Cutting planes from counting electrons and coupling spins: 9 electrons in 7 orbitals of Cr(CH₂)Cl₄⁻

Cr(CH₂)Cl₄⁻, trigonal bipyramidal at the metal. Bond lengths in Å: Cr–C 1.86. We keep 9 electrons in 7 localized ROHF/def2-SVP orbitals of the doublet, and freeze the other 92. Filled in the mean field: 1 = σ(Cr–C), 2 = d(Cr), 3 = p(Cl5), 4 = pz(Cl5). Half filled: 5 = d′(Cr). Empty: 6 = d′′(Cr), 7 = σ*(Cr–C).

H = Σ h_pq E_pq + ½ Σ (pq|rs)(E_pq E_rs − δ_qr E_ps), where E_pq = a_p†a_q + b_p†b_q, and a and b annihilate up and down electrons. Our bounds are for this finite model, defined by these rounded integrals, with h_pq = h_qp, (pq|rs) = (qp|rs) = (rs|pq) and all others zero. Repulsion integrals under 3 were replaced by their mean field. All energies are in millihartree.
h11 = −2993, h22 = −3663, h33 = −2791, h44 = −2591, h55 = −3649, h66 = −3398, h77 = −3293, h13 = −140, h15 = −5, h17 = −371, h24 = −2, h26 = 25, h37 = −245, h46 = −83
(11|11) = 657, (11|22) = 402, (11|33) = 170, (11|44) = 152, (11|55) = 390, (11|66) = 356, (11|77) = 408, (22|22) = 766, (22|33) = 271, (22|44) = 227, (22|55) = 714, (22|66) = 665, (22|77) = 634, (33|33) = 493, (33|44) = 446, (33|55) = 274, (33|66) = 262, (33|77) = 291, (44|44) = 514, (44|55) = 228, (44|66) = 225, (44|77) = 248, (55|55) = 802, (55|66) = 693, (55|77) = 649, (66|66) = 678, (66|77) = 586, (77|77) = 608
(12|12) = 12, (13|13) = 3, (15|15) = 6, (16|16) = 3, (17|17) = 69, (23|23) = 3, (25|25) = 34, (26|26) = 27, (27|27) = 20, (34|34) = 28, (37|37) = 40, (46|46) = 7, (47|47) = 4, (56|56) = 21, (57|57) = 20, (67|67) = 23
(11|13) = 5, (11|17) = −72, (11|24) = 10, (11|26) = −8, (11|37) = 53, (11|46) = 17, (22|13) = 32, (22|15) = 5, (22|17) = 107, (22|24) = 17, (22|26) = 5, (22|37) = 100, (22|46) = 38, (33|17) = 39, (33|24) = −8, (33|26) = −5, (33|37) = −48, (33|46) = −18, (44|13) = −3, (44|17) = 28, (44|24) = −9, (44|26) = −3, (44|37) = −52, (44|46) = −29, (55|13) = 33, (55|17) = 115, (55|24) = 15, (55|37) = 103, (55|46) = 40, (55|57) = −3, (66|13) = 28, (66|17) = 100, (66|24) = 13, (66|26) = 4, (66|37) = 89, (66|46) = 39, (66|57) = −7, (77|13) = 28, (77|17) = 88, (77|24) = 11, (77|26) = −5, (77|37) = 85, (77|46) = 29
(12|25) = 4, (12|27) = 6, (12|56) = 4, (13|17) = 11, (13|37) = 9, (13|46) = 3, (15|26) = 3, (15|57) = 7, (16|25) = −3, (16|67) = 6, (17|37) = 18, (17|46) = 6, (23|27) = 5, (24|26) = 3, (24|37) = 4, (25|36) = −3, (25|67) = −12, (26|57) = 6, (27|56) = 6, (27|67) = 4, (34|47) = −6, (35|57) = 5, (36|67) = 5, (37|46) = 13

How far can a lower bound on the energy E of the lowest doublet be raised by linear inequalities that can be derived by hand, with no new matrix conditions? The variational 2-RDM (two-electron reduced density matrix) lower bound, or bootstrap, is a semidefinite program. Its unknowns are the one- and two-body moments (expectation values), and it minimizes ⟨H⟩ under conditions that the true state meets. The moments that it finds, the minimizer, need not be those of any state. They can be taken real, and averaged over spin rotations and the changes of orbitals' signs that leave H unchanged. For an open shell, averaging over rotations makes the program smaller but the bound weaker. We start with the sum rules ⟨N⟩ = 9, ⟨E_pq N⟩ = 9⟨E_pq⟩ and ⟨S²⟩ = ¾, and with ⟨O†O⟩ ≥ 0 for every O that removes two electrons (the P condition), adds two (Q) or moves one (G). At each step we try several further conditions, and keep the cheapest that gains at least half as much as the best.

For orbital 1, say, α1 = a1†a1, β1 = b1†b1, α1′ = 1 − α1, n1 = E11, m1 = 2 − n1, q1 = n1 − 1, S1 is its spin, and z1 and s1 project on zero and single occupation. A configuration lists the number of electrons in each orbital. The upper bound comes from a trial state, here the lowest doublet eigenvector, at −15554.035. Its main configurations, with their weights rounded down, are 2222100 97.0%, 2022120 1.7%, 2122110 0.22%, 0222102 0.19%, 2022102 0.11%, 2221110 0.10%. Numbers are computed in floating point unless they are called proved. Proved bounds are rounded outwards. Unproved energies and gains can be off by 1 in their last digit, as we round them so that they add up. Working uses the printed numbers, an expectation value given without working uses the unrounded moments, and a 0 may be a small number rounded.

Step 1. P, Q and G give −15557.689, which leaves a gap of 3.654. We show a few of the moments, rounded, in units of 10⁻⁴. We mostly pick ones that differ a lot from the trial state's, or that a test below depends on.
moment | meaning | trial state | minimizer
n6 | electrons in d′′(Cr) | 423 | 658
m2q5 | holes in d(Cr) times excess electrons in d′(Cr) | −2 | −169
n6n7 | electrons in d′′(Cr) times electrons in σ*(Cr–C) | 22 | 350
q5n6 | excess electrons in d′(Cr) times electrons in d′′(Cr) | −2 | −185
S1·S5 | spin correlation of σ(Cr–C) and d′(Cr) | −3 | −38
E73 | an electron from p(Cl5) to σ*(Cr–C) | 220 | 325
E52² | a pair from d(Cr) to d′(Cr) | 0 | −19
Against the trial state, the minimizer changes the terms of H that move no electrons by +5.16. Among the others, it saves most on moving an electron from p(Cl5) to σ*(Cr–C) (−1.32), then a pair from σ(Cr–C) to σ*(Cr–C) (−1.20), then two electrons from d(Cr) and d′(Cr) to d′′(Cr) and σ*(Cr–C) (−1.07).

To find the numbered tests, we scan thousands of simple inequalities at the minimizer, and pick a few that it breaks, favouring short ones with a large estimated gain.

(1) An orbital that is empty or doubly occupied acts as a spin ½ (Anderson's pseudospin), which adding a pair flips. W = ¼[(n2 − 1)(n5 − 1) − (E25² + E52²)] is a product of the pseudospins of d(Cr) and d′(Cr). It is ¼ or −¾ if neither is singly occupied, and otherwise 0. So W ≤ ¼(1 − s5).
⟨¼(1 − s5) − W⟩ = ⟨¼ − ¼ q5 − ¼ s5 + ¼ m2q5 + ½ E52²⟩ = 2500 − ¼(1) − ¼(9955) + ¼(−169) + ½(−19) ≈ −41, which is impossible. The trial state gives 1.8.

(2) X = α5 + β5 + α6 + β6 − β2′ − 1 takes integer values, so X(X − 1) ≥ 0.
⟨½X(X − 1)⟩ = ⟨1 + 2 β2′ − α5 − β5 − α6 − β6 − β2′α5 − β2′β5 − β2′α6 − β2′β6 + α5β5 + α5α6 + β5α6 + α5β6 + β5β6 + α6β6⟩ = 10000 + 2(327) − 5001 − 5001 − 329 − 329 − 142 − 100 − 277 − 277 + 23 + 128 + 109 + 109 + 128 + 255 = −50, which is impossible. The trial state gives 18.8. Mixing in 50/68.8 ≈ 73% of the trial state would repair it, so alone it can close at most that much of the gap.

(3) W = 3 S1·S6 + 2 S1·S5 vanishes unless σ(Cr–C) has an unpaired electron. If only orbital 6 has one too, W ≥ −9/4, and if only 5 has, W ≥ −3/2. If both have, W is 5/4 in the quartet and −5/4 ± ½√7 in the doublets. So, rounding down, W ≥ −(21/8) s1.
⟨(21/8) s1 + 3 S1·S6 + 2 S1·S5⟩ = (21/8)(23) + 3(−15) + 2(−38) ≈ −61, which is impossible. The trial state gives 28. So alone it can close at most 61/89 ≈ 69% of the gap.

A condition's cost is its number of Lagrange multipliers: one for an equation or inequality, and r(r + 1)/2 for each spin block with r rows, which makes 3724 for P, Q and G. Its gain is the rise in the bound when we add it and solve again.
condition | cost | gain
(1) alone | 1 | 0.130
(2) alone | 1 | 0.155
(3) alone | 1 | 0.068
(1) for every choice of orbitals | 42 | 0.130
(2) for every choice of orbitals | 105 | 0.155
(3) for every choice of orbitals | 210 | 0.124
We keep (2) alone, and the gap falls to 3.499.

Step 2.
moment | meaning | trial state | minimizer
n6 | electrons in d′′(Cr) | 423 | 651
S1·S5 | spin correlation of σ(Cr–C) and d′(Cr) | −3 | −42
S2·S5 | spin correlation of d(Cr) and d′(Cr) | 2 | 76
S3·S5 | spin correlation of p(Cl5) and d′(Cr) | −4 | −47
E73 | an electron from p(Cl5) to σ*(Cr–C) | 220 | 319

(4) The spin of σ(Cr–C) can't pair fully with p(Cl5), d′(Cr) and d′′(Cr) at once. They have spin j ≤ 3/2, and its product with a spin ½ is at least −(j + 1)/2. So S1·(S3 + S5 + S6) ≥ −(5/4) s1.
⟨(5/4) s1 + S1·S3 + S1·S5 + S1·S6⟩ = (5/4)(22) + (−7) + (−42) + (−13) = −34.5, which is impossible. The trial state gives 9.1. So alone it can close at most 34.5/43.6 ≈ 79% of the gap.

(5) Let T = S1 + S3 + S5, the spin of σ(Cr–C), p(Cl5) and d′(Cr), and X = s5 − s1 − s3. If just 5 is singly occupied, X = 1 and a spin is left over, so T² ≥ ¾. Otherwise X ≤ 0. So T² ≥ ¾X.
⟨T² − ¾X⟩ = ⟨(3/2) s1 + (3/2) s3 + 2 S1·S3 + 2 S1·S5 + 2 S3·S5⟩ = (3/2)(22) + (3/2)(48) + 2(−7) + 2(−42) + 2(−47) = −87, which is impossible. The trial state gives 29.3. So alone it can close at most 87/116.3 ≈ 75% of the gap.

(6) The spin of d′(Cr) can couple to σ(Cr–C) only while that holds one electron, and S1·S5 is −¾ in a singlet and ¼ in a triplet. So S1·S5 ≥ −¾ s1.
⟨¾ s1 + S1·S5⟩ = ¾(22) + (−42) = −25.5, which is impossible. The trial state gives 7.4. So alone it can close at most 25.5/32.9 ≈ 78% of the gap.

condition | cost | gain
(4) alone | 1 | 0.108
(5) alone | 1 | 0.079
(6) alone | 1 | 0.058
(1) alone | 1 | 0.055
(6) for every choice of orbitals | 42 | 0.075
(1) for every choice of orbitals | 42 | 0.055
(5) for every choice of orbitals | 105 | 0.097
We keep (4) alone, and the gap falls to 3.391.

Step 3.
moment | meaning | trial state | minimizer
n6n7 | electrons in d′′(Cr) times electrons in σ*(Cr–C) | 22 | 306
S2·S4 | spin correlation of d(Cr) and pz(Cl5) | −4 | −29
S2·S5 | spin correlation of d(Cr) and d′(Cr) | 2 | 73
S3·S5 | spin correlation of p(Cl5) and d′(Cr) | −4 | −41
E73 | an electron from p(Cl5) to σ*(Cr–C) | 220 | 321

(7) Let T = S3 + S4, the spin of p(Cl5) and pz(Cl5), and R = S − T. They must couple to spin ½, so T·S = ½(S² + T² − R²) is 0 if T² = 0, and otherwise has these ranges: T² = ¾, −¼ to ¾; T² = 2, −½ to 1. So T² + 3 T·S ≥ 0.
⟨T²⟩ = ⟨¾ s3 + ¾ s4 + 2 S3·S4⟩ = ¾(50) + ¾(58) + 2(0) = 81
⟨T·R⟩ = ⟨S1·S3 + S2·S3 + S3·S5 + S3·S6 + S3·S7 + S1·S4 + S2·S4 + S4·S5 + S4·S6 + S4·S7⟩ = −7 + (−11) + (−41) + (−22) + (−9) + 0 + (−29) + (−22) + (−24) + 0 = −165
With T·S = T² + T·R, ⟨T² + 3 T·S⟩ = ⟨4 T² + 3 T·R⟩ = 4(81) + 3(−165) = −171, which is impossible. The trial state gives 26.8.

(8) The spin of d′(Cr) can couple to d(Cr) only while that holds one electron. So S2·S5 ≤ ¼ s2.
⟨¼ s2 − S2·S5⟩ = ¼(170) − 73 = −30.5, which is impossible. The trial state gives 7. So alone it can close at most 30.5/37.5 ≈ 81% of the gap.

(9) While p(Cl5) holds one electron, the other orbitals have spin 0 or 1, to make ½ in all. Then S3·S = ½(S² + S3² − (S − S3)²) is ¾ or −¼. So S3·S ≥ −¼ s3.
⟨S3·S⟩ = ⟨¾ s3 + S1·S3 + S2·S3 + S3·S4 + S3·S5 + S3·S6 + S3·S7⟩ = ¾(50) + (−7) + (−11) + 0 + (−41) + (−22) + (−9) = −52.5
⟨¼ s3 + S3·S⟩ = ¼(50) + (−52.5) = −40, which is impossible. The trial state gives 3.7.

condition | cost | gain
(7) alone | 1 | 0.101
(8) alone | 1 | 0.025
(9) alone | 1 | 0.085
(5) alone | 1 | 0.003
(9) for every choice of orbitals | 7 | 0.204
(7) for every choice of orbitals | 21 | 0.242
(8) for every choice of orbitals | 42 | 0.028
(5) for every choice of orbitals | 105 | 0.019
We keep (9) for every choice of orbitals, and the gap falls to 3.187.

Step 4.
moment | meaning | trial state | minimizer
m2n7 | holes in d(Cr) times electrons in σ*(Cr–C) | 58 | 318
n6n7 | electrons in d′′(Cr) times electrons in σ*(Cr–C) | 22 | 316
q5n6 | excess electrons in d′(Cr) times electrons in d′′(Cr) | −2 | −126
E73 | an electron from p(Cl5) to σ*(Cr–C) | 220 | 299
E65² | a pair from d′(Cr) to d′′(Cr) | 0 | −68
Against the trial state, the minimizer changes the terms of H that move no electrons by +4.81. Among the others, it saves most on moving an electron from p(Cl5) to σ*(Cr–C) (−1.20), then a pair from σ(Cr–C) to σ*(Cr–C) (−1.08), then two electrons from d(Cr) and d′(Cr) to d′′(Cr) and σ*(Cr–C) (−1.04).

(10) W = ¼[(n5 − 1)(n6 − 1) + (E56² + E65²)] is a product of the pseudospins of d′(Cr) and d′′(Cr). It is ¼ or −¾ if neither is singly occupied, and otherwise 0. So W ≥ −¾(1 − s5).
⟨¾(1 − s5) + W⟩ = ⟨¾ − ¼ q5 − ¾ s5 + ¼ q5n6 + ½ E65²⟩ = 7500 − ¼(−19) − ¾(9941) + ¼(−126) + ½(−68) = −16.5, which is impossible. The trial state gives 5.6. So alone it can close at most 16.5/22.1 ≈ 75% of the gap.

(11) X = α5 + β5 + α6 − 1 takes integer values, so X(X − 1) ≥ 0.
⟨½X(X − 1)⟩ = ⟨1 − α5 − β5 − α6 + α5β5 + α5α6 + β5α6⟩ = 10000 − 4990 − 4990 − 295 + 20 + 107 + 125 = −23, which is impossible. The trial state gives 3.6.

condition | cost | gain
(10) alone | 1 | 0.010
(11) alone | 1 | 0.032
(7) alone | 1 | 0.000
(10) and (11) | 2 | 0.032
(7) for every choice of orbitals | 21 | 0.040
(10) for every choice of orbitals | 42 | 0.010
(11) for every choice of orbitals | 42 | 0.032
The last addition has cut the gain of (7) from 0.101 to 0.000. We keep (11) alone, and the gap falls to 3.155.

Step 5.
moment | meaning | trial state | minimizer
z2 | d(Cr) empty | 192 | 229
m3n7 | holes in p(Cl5) times electrons in σ*(Cr–C) | 67 | 150
n6n7 | electrons in d′′(Cr) times electrons in σ*(Cr–C) | 22 | 304
S2·S5 | spin correlation of d(Cr) and d′(Cr) | 2 | 65
E73 | an electron from p(Cl5) to σ*(Cr–C) | 220 | 299

(12) W = S2·S6 − 3 S2·S5 vanishes unless d(Cr) has an unpaired electron. If only orbital 6 has one too, W ≥ −¾, and if only 5 has, W ≥ −¾. If both have, W is −½ in the quartet and ½ ± ½√13 in the doublets. So, rounding down, W ≥ −(11/8) s2.
⟨(11/8) s2 + S2·S6 − 3 S2·S5⟩ = (11/8)(90) + (−19) − 3(65) ≈ −90, which is impossible. The trial state gives 26.1. So alone it can close at most 90/116.1 ≈ 78% of the gap.

(13) X = α5 + α7 − α1′ − α3′ takes integer values, so X(X − 1) ≥ 0.
⟨½X(X − 1)⟩ = ⟨α1′ + α3′ + α1′α3′ − α1′α5 − α1′α7 − α3′α5 − α3′α7 + α5α7⟩ = 39 + 40 + 0 − 19 − 38 − 30 − 40 + 32 = −16, which is impossible. The trial state gives 5.9. So alone it can close at most 16/21.9 ≈ 73% of the gap.

condition | cost | gain
(12) alone | 1 | 0.020
(13) alone | 1 | 0.098
(10) alone | 1 | 0.000
(12) and (13) | 2 | 0.107
(7) for every choice of orbitals | 21 | 0.030
(12) for every choice of orbitals | 210 | 0.023
We keep (13) alone, and the gap falls to 3.057.

Erdahl's T1 condition is ⟨O†O + OO†⟩ ≥ 0 for any sum O of products of three annihilators. The three-body terms cancel. T2 is like T1, but for products of a creator followed by two annihilators. T2′ extends T2 by letting each of its two squares add its own single annihilators, on any of the same orbitals, to O.
These five additions cost 11, and close 16% of the gap. Leaving out each addition in turn would lose 0.033, 0.000, 0.124, 0.067 and 0.098. So (4) could now be dropped. For comparison, P, Q and G would leave 1.251 with all of T1 at a cost of 6958, or 0.099 with all of T2′ at a cost of 74781. On top of all of T2′, our inequalities would add next to nothing.

For the member of the multiplet with Sz = S, which S₊ annihilates, instead of the average over rotations, P, Q and G alone would cost 10675 and leave an energy gap of 1.293.

For the conditions that we kept, the Lagrange multipliers write H as a constant plus terms with nonnegative expectation values (a sum-of-squares certificate, too long to print). Rounding them and the trial state, checking in exact arithmetic and rounding the result outwards proves −15557.092 ≤ E ≤ −15554.034.
Evaluating the certificate in the trial state shows where the remaining gap is, rounded so as to add up: 0.210 in P, 0.627 in Q, 2.042 in G, 0.048 in (2), 0.058 in (9) for every choice of orbitals, 0.012 in (11) and 0.060 in (13). The other condition has under 0.001.